Barta bounds for the 6fπ level of NeH¹⁰⁺ at R = 3

An electron in ℝ³ has H = −½Δ − 10/r_A − 1/r_B in atomic units, with A and B fixed 3 apart. With ξ = (r_A+r_B)/3 and η = (r_B−r_A)/3, 6fπ is ρe^(iφ)f(ξ)g(η), in cylindrical ρ and φ, where f has 2 nodes and g has 2 nodes. We enclose its energy E without any integral.

Bounds are rounded outwards (lower ones down, upper ones up). Gaps come from the printed bounds.

For E = −(2/9)p², 2r_Ar_B(H−E) acts on fg as the sum of
X = −(ξ²−1)∂² − 4ξ∂ + p²(ξ²−1) − 33ξ and Y = −(1−η²)∂² + 4η∂ + p²(1−η²) − 27η.
X's third eigenvalue α and Y's third β grow with p and cancel at 6fπ, so α + β ≥ 0 at some p proves E ≥ −(2/9)p². Barta's inequality, applied between the nodes, keeps them within the ranges of Xf/f and Yg/g for trial functions with the right numbers of nodes. These ratios have poles unless Xf and Yg vanish at the nodes.

From below, take p = 2.708, t = (ξ−1)/(ξ+1) in [0,1), and f = (ξ+1)^(4.094) e^(−2.708ξ)h(t). Then Xf/f has the term (5.416×6.094 − 33)ξ ≥ 0.005104, and the rest is −30.3611 − 20.8548t − [t(1−t)²h″ + (2 − 4.644t − 8.188t²)h′]/h. Put h = (t−0.1788)(t−0.4146)exp(∫v dt) with v ≈ 0.4962 − 0.1123t, which makes Xf vanish at 0.1788 and 0.4146. That makes the rest
−15.3439 − 0.4742t + 1.1702t² − 0.8400t³ + 0.1367t⁴ − 0.0126t⁵,
whose turning and end values are −15.3439 at t = 0, −15.4026 at 0.28, −15.3516 at 0.85 and −15.3638 at 1. Adding the ξ term's 0.005104, α ≥ −15.398.
Put g = (η−0.389)(η−0.831)exp(∫v dη) with v = ℓ + (η−0.389)(η−0.831)(0.115), where ℓ ≈ 3.2413 − 0.1597η has the least degree that makes Yg vanish at 0.389 and 0.831. Then Yg/g = 7.3333 − 27η − 7.3333η² − (1−η²)(10.4483 − 1.7372η + 0.8441η² − 0.0690η³ + 0.0132η⁴) + 4η(3.2785 − 0.3000η + 0.115η²) − (−18.5593 − 12.1155η + 0.9195η² − 0.46η³), the last bracket coming from differentiating the factor (η−0.389)(η−0.831). That is
15.4442 − 0.0335η + 0.1515η² − 0.7482η³ + 0.8308η⁴ − 0.0690η⁵ + 0.0132η⁶,
whose turning and end values are 17.2904 at η = −1, 15.4198 at 0.58 and 15.5891 at 1. So β ≥ 15.419, α + β ≥ 0.021, and E ≥ −(2/9)(2.708)² ≥ −1.6297. Here and below, coefficients are shown rounded, but each step and value uses the exact ones.

From above, take p = 2.6955, and f = (ξ+1)^(4.1213) e^(−2.6955ξ)h(t). Then Xf/f has the term (5.391×6.1213 − 33)ξ ≤ −0.0000717, and the rest is −30.4605 − 21.1064t − [t(1−t)²h″ + (2 − 4.5394t − 8.2426t²)h′]/h. Put h = (t−0.18108)(t−0.41731)exp(∫v dt) with v ≈ 0.5236 − 0.1537t, which makes Xf vanish at 0.18108 and 0.41731. That makes the rest
−15.6702 − 0.1850t + 0.8795t² − 1.1181t³ + 0.2082t⁴ − 0.0236t⁵,
whose turning and end values are −15.6702 at t = 0, −15.6819 at 0.14, −15.6692 at 0.45 and −15.9093 at 1. Adding the ξ term's −0.0000717, α ≤ −15.669.
Put g = (η−0.3881)(η−0.8309)exp(∫v dη) with v = ℓ + (η−0.3881)(η−0.8309)(0.2895), where ℓ ≈ 3.2275 − 0.1424η has the least degree that makes Yg vanish at 0.3881 and 0.8309. Then Yg/g = 7.2657 − 27η − 7.2657η² − (1−η²)(10.5326 − 2.7109η + 2.1681η² − 0.2868η³ + 0.0838η⁴) + 4η(3.3208 − 0.4953η + 0.2895η²) − (−18.9046 − 11.4047η + 1.2756η² − 1.158η³)
= 15.6377 + 0.3990η − 2.1582η² − 0.1081η³ + 2.0843η⁴ − 0.2868η⁵ + 0.0838η⁶,
whose turning and end values are 15.6436 at η = −1, 14.8965 at −0.70, 15.6562 at 0.09, 15.2819 at 0.73 and 15.6516 at 1. So β ≤ 15.657, α + β ≤ −0.012, and E ≤ −(2/9)(2.6955)² ≤ −1.6146.

At p = 2.708, α's floor −15.398 becomes −17.64 with the node 0.1788 at 0.1688, −39.58 with the node 0.1788 at 0.1888, −45.81 with the node 0.4146 at 0.4046 and −17.62 with the node 0.4146 at 0.4246. At p = 2.708, β's floor 15.419 becomes 10.82 with the node 0.389 at 0.339, 0.04 with the node 0.389 at 0.439, −25.54 with the node 0.831 at 0.781, −2.59 with the node 0.831 at 0.881 and 15.23 without the coefficient 0.115. Without (ξ+1)^(4.094), Xf/f would fall like −22.168ξ and give no bound.

Tuning p, the nodes and the polynomials in the two exponents, of the listed degrees in t and η, gives these bounds on E. It starts from a fit to the finite-difference results below. The slack is how far the floors lie under α and β at the true p.
degrees | lower | upper | gap/(−E) | slack under α, β | time
2, 2 | −1.632 | −1.583 | 3.0% | 0.02, 0.1 | 80 ms
2, 3 | −1.627 | −1.615 | 0.74% | 0.02, 0.04 | 70 ms
3, 4 | −1.6249 | −1.6223 | 0.16% | 0.0003, 0.01 | 80 ms
3, 5 | −1.62450 | −1.62371 | 0.049% | 0.0003, 0.004 | 80 ms
4, 6 | −1.62438 | −1.62416 | 0.014% | 6×10⁻⁵, 0.001 | 90 ms
5, 8 | −1.624332 | −1.624313 | 0.0012% | 1×10⁻⁶, 0.0002 | 0.1 s
6, 10 | −1.6243263 | −1.6243243 | 0.00012% | <10⁻⁶, 2×10⁻⁵ | 0.2 s

Finite differences, uncertified, give E ≈ −1.62433 and α = −β ≈ −15.48, with f vanishing at t ≈ 0.180 and 0.416 and g vanishing at η ≈ 0.389 and 0.831.